A Schur complement for the spin-1/2 XXZ model on an open chain of five sites

The bonds ⟨ij⟩ are 1–2, 2–3, 3–4, 4–5. H = Σ J [SᵢˣSⱼˣ + SᵢʸSⱼʸ + Δ SᵢᶻSⱼᶻ], in the sector whose total Sᶻ is N below its maximum. Enclose the lowest eigenvalue E₀ for
  (a) N = 2; J = 8 on 1–2, 4–5 and 4 elsewhere; Δ = 2
  (b) N = 2; J = 4; Δ = 4
  (c) N = 2; J = 8 on 1–2, 4–5 and 4 elsewhere; Δ = 4

Bounds, including intermediate ones, are rounded outwards (lower ones down, upper ones up). Percentages come from the rounded numbers as printed.

(a) Turn sites 2 and 4 by π about z, which reverses the sign of the transverse terms (Marshall). No off-diagonal element is positive, so by Perron–Frobenius some ground state is nonnegative and has every symmetry. Up to the site permutation (1 5)(2 4), the amplitudes (with their weights) are ψ₁ on ↓↓↑↑↑ (2), ψ₂ on ↓↑↓↑↑ (2), ψ₃ on ↓↑↑↓↑ (2), ψ₄ on ↓↑↑↑↓ (1), ψ₅ on ↑↓↓↑↑ (2), ψ₆ on ↑↓↑↓↑ (1). The weight w counts the configurations that share an amplitude. H is symmetric for the squared norm Σ wψ², and ⟨H⟩ = Σ wψ(Hψ)/Σ wψ². On the amplitudes, H acts as
  (Hψ)₁ = 8ψ₁ − 2ψ₂
  (Hψ)₂ = −2ψ₁ − 4ψ₂ − 2ψ₃ − 4ψ₅
  (Hψ)₃ = −2ψ₂ − 8ψ₃ − 4ψ₄ − 4ψ₆
  (Hψ)₄ = −8ψ₃ − 4ψ₄
  (Hψ)₅ = −4ψ₂ − 2ψ₆
  (Hψ)₆ = −8ψ₃ − 4ψ₅ − 12ψ₆

Single out ψ₆, which has the lowest diagonal entry. Call its index a, and write Hₐₖ for the coefficient of ψₖ in (Hψ)ₐ. The block Q of the other amplitudes has no positive off-diagonal element. So for any positive vector u, it exceeds the diagonal matrix of the ratios dₖ = (Qu)ₖ/uₖ by a sum of squares. Eliminating those amplitudes then proves H ≥ E, if E is below every dₖ and Σₖ HₐₖHₖₐ/(dₖ − E) ≤ Hₐₐ − E. With u = (1, …, 1) the ratios are 6, −12, −14, −12, −4, and E = −19.04 passes:
  32/(−14 + 19.04) + 8/(−4 + 19.04) ≤ 6.8812 ≤ −12 + 19.04 = 7.04.

With u = (1, 2, 7, 5, 2) the ratios are 4, −16, −80/7, −76/5, −4, and E = −17.7 passes:
  32/(−80/7 + 17.7) + 8/(−4 + 17.7) ≤ 5.6865 ≤ −12 + 17.7 = 5.7.

For an upper bound, ψ = (0, 2, 9, 5, 2, 15) has Hψ = (−4, −34, −156, −92, −38, −260) and ⟨H⟩ = (−136 − 2808 − 460 − 152 − 3900)/(8 + 162 + 25 + 8 + 225) = −1864/107 ≤ −17.4205. Second-order perturbation theory, Hₐₐ − Σₖ HₐₖHₖₐ/(Hₖₖ − Hₐₐ), gives −12 − 8 − 2/3 ≈ −20.667, provably too low.

Hence −17.7 ≤ E₀ ≤ −17.4205, a gap of 5.2% of the trial energy's depth below the best unsymmetrized configuration (at −12). Numerically (uncertified) E₀ ≈ −17.4305, so the lower bound has 96% of the slack.

(b) Now
  (Hψ)₁ = 8ψ₁ − 2ψ₂
  (Hψ)₂ = −2ψ₁ − 8ψ₂ − 2ψ₃ − 2ψ₅
  (Hψ)₃ = −2ψ₂ − 8ψ₃ − 2ψ₄ − 2ψ₆
  (Hψ)₄ = −4ψ₃
  (Hψ)₅ = −2ψ₂ − 2ψ₆
  (Hψ)₆ = −4ψ₃ − 4ψ₅ − 16ψ₆

Single out ψ₆. With u = (1, …, 1) the ratios are 6, −14, −12, −4, −2, and E = −17.87 passes:
  8/(−12 + 17.87) + 8/(−2 + 17.87) ≤ 1.8670 ≤ −16 + 17.87 = 1.87.

With u = (1, 1, 2, 1, 1) the ratios are 6, −16, −10, −8, −2, and E = −17.58 passes:
  8/(−10 + 17.58) + 8/(−2 + 17.58) ≤ 1.5689 ≤ −16 + 17.58 = 1.58.

For an upper bound, ψ = (0, 2, 6, 1, 3, 25) has Hψ = (−4, −34, −104, −24, −54, −436) and ⟨H⟩ = (−136 − 1248 − 24 − 324 − 10900)/(8 + 72 + 1 + 18 + 625) = −3158/181 ≤ −17.4475. Second-order perturbation theory gives −16 − 1 − 1/2 = −17.5, within the bounds.

Hence −17.58 ≤ E₀ ≤ −17.4475, a gap of 9.2% of the trial energy's depth below the best unsymmetrized configuration (at −16). Numerically E₀ ≈ −17.4531, so the lower bound has 96% of the slack.

(c) Now
  (Hψ)₁ = 16ψ₁ − 2ψ₂
  (Hψ)₂ = −2ψ₁ − 8ψ₂ − 2ψ₃ − 4ψ₅
  (Hψ)₃ = −2ψ₂ − 16ψ₃ − 4ψ₄ − 4ψ₆
  (Hψ)₄ = −8ψ₃ − 8ψ₄
  (Hψ)₅ = −4ψ₂ − 2ψ₆
  (Hψ)₆ = −8ψ₃ − 4ψ₅ − 24ψ₆

Single out ψ₆. With u = (1, …, 1) the ratios are 14, −16, −22, −16, −4, and E = −29.03 passes:
  32/(−22 + 29.03) + 8/(−4 + 29.03) ≤ 4.8716 ≤ −24 + 29.03 = 5.03.

With u = (1, 1, 4, 2, 1) the ratios are 14, −22, −37/2, −24, −4, and E = −27.79 passes:
  32/(−37/2 + 27.79) + 8/(−4 + 27.79) ≤ 3.7809 ≤ −24 + 27.79 = 3.79.

For an upper bound, ψ = (0, 1, 10, 4, 2, 24) has Hψ = (−2, −36, −274, −112, −52, −664) and ⟨H⟩ = (−72 − 5480 − 448 − 208 − 15936)/(2 + 200 + 16 + 8 + 576) ≤ −27.6109. Second-order perturbation theory gives −24 − 4 − 1/3 ≈ −28.333, provably too low.

Hence −27.79 ≤ E₀ ≤ −27.6109, a gap of 5.0% of the trial energy's depth below the best unsymmetrized configuration (at −24). Numerically E₀ ≈ −27.6210, so the lower bound has 94% of the slack.